Stark shift of cyanic acid at 20 kV/cm

Treat cyanic acid (SMILES N#CO) as a rigid rotor with principal axes a, b and c, ignoring nuclear spin. Its calculated dipole (B3LYP/def2-TZVPPD) is 3.64 D along the a axis and 1.54 D along the b axis. With no angular momentum about the field, a state is a function of the field's direction n = (x, y, z) in the frame (a, b, c). In GHz, with its rounded rotational constants, a coupling of 0.5034 per D·kV/cm and L = −i n×∇ on the unit sphere,

H = 683 L_x² + 10.66 L_y² + 10.5 L_z² − 36.6x − 15.5y.

Bound its lowest eigenvalue E, and how well 20 kV/cm orients the dipole. All claims are about this model, not about experiment.

Bounds, including derived ones and any figure marked "at least", are rounded outwards (lower ones down, upper ones up), and the field term's minimum is rounded down. Gaps and percentages come from the printed bounds.

The field term alone gives E ≥ −39.7469. To use the kinetic energy, take Barta's bound E ≥ min Hψ/ψ with ψ = exp(k·n). The linear part of this local energy is (21.16k_x − 36.6)x + (693.5k_y − 15.5)y, when k_z = 0, and the rest is −683(n×k)_x² − 10.66(n×k)_y² − 10.5(n×k)_z². Cancelling the linear part, with k ≈ (1.73, 0.0224, 0), proves E ≥ −32.3. The better choice k = (1.03, 0.022, 0) has

Hψ/ψ ≈ −14.805x − 0.243y − 0.005x² + 0.476xy − 11.139y² − 11.64z².

Add 11.64(x² + y² + z² − 1), which is zero, and complete the squares:

11.63(x + 0.02045y − 0.6362)² + 0.4957(y + 0.06028)² + 0.000234z² − 16.352.

Done in exact fractions, this gives E ≥ −16.36.

From above, k = (1.22, 0.02, 0) has |⟨n⟩| = coth 2|k| − 1/(2|k|) = 0.605519, with |k| = 1.22016, and energy (0.605519/1.22016)(10.58·1.22² + 346.75·0.02² − 36.6·1.22 − 15.5·0.02). Hence E ≤ −14.42.

For a convergent ladder, keep the spherical harmonics up to J, and within the rest replace the field term by its minimum, about −39.7469. That lowers H and leaves only shell J + 1 coupled; higher shells lie above 10.5(J + 2)(J + 3) − 39.7469. At J = 0 the coupled levels solve E = −36.6²/[3(−18.59 − E)] − 15.5²/[3(653.75 − E)], the rest of shell 1 lies at 653.91, and the bound is the least of all these.

J | lower | Ritz (upper) | gap/|E| | time
0 | −33 | 0 | 227% | 5 ms
1 | −16.0 | −13.1 | 20% | 6 ms
2 | −14.562 | −14.497 | 0.45% | 6 ms
3 | −14.54414 | −14.54352 | 0.0043% | 7 ms
4 | −14.544033 | −14.544030 | 2.1×10⁻⁵% | 8 ms
5 | −14.544033 | −14.544032 | 6.9×10⁻⁶% | 10 ms

So the exponentials miss E by 12% from below and 0.85% from above, and the ladder passes them at J = 1 and J = 2. Second-order perturbation theory, −(36.6²/21.16 + 15.5²/693.5)/3 = −21.22, is too low by at least 6.6. Harmonic libration about the field, with quanta 28.89 and 94.74, gives half their sum less 39.7469, or 22.07, too high by at least 36. Taken alone, the dipole along a gives [−14.458, −14.457] and the dipole along b gives [−0.11551, −0.11550]; their sum is too low by at least 0.028.

E is concave in the field, and its slope against the relative field is −√(36.6² + 15.5²)⟨cos⟩, for the angle between dipole and field. At 19.8 and 20.2 kV/cm it is at least −14.31937 and −14.76947, against at most −14.54403 midway. So (−14.31937 + 14.54403)/0.01 ≤ √(36.6² + 15.5²)⟨cos⟩ ≤ (−14.54403 + 14.76947)/0.01, and for cyanic acid ⟨cos⟩ lies in [0.5652, 0.5672]. The last Ritz state has ⟨n⟩ = (0.61, 0.011, 0), uncertified, for a dipole along (0.921, 0.39, 0). The next eigenvalue of this H, 21.16 above E without a field, lies in [26.82562, 26.82563] by the last row's matrices, which is 41.3696 to 41.3697 above it.

Gaps and ratios use the printed bounds unless stated. Intermediate decimals and uncertified values are each rounded from full precision. The comparisons with E use the table's best bounds, which are tighter than the worked exponentials'.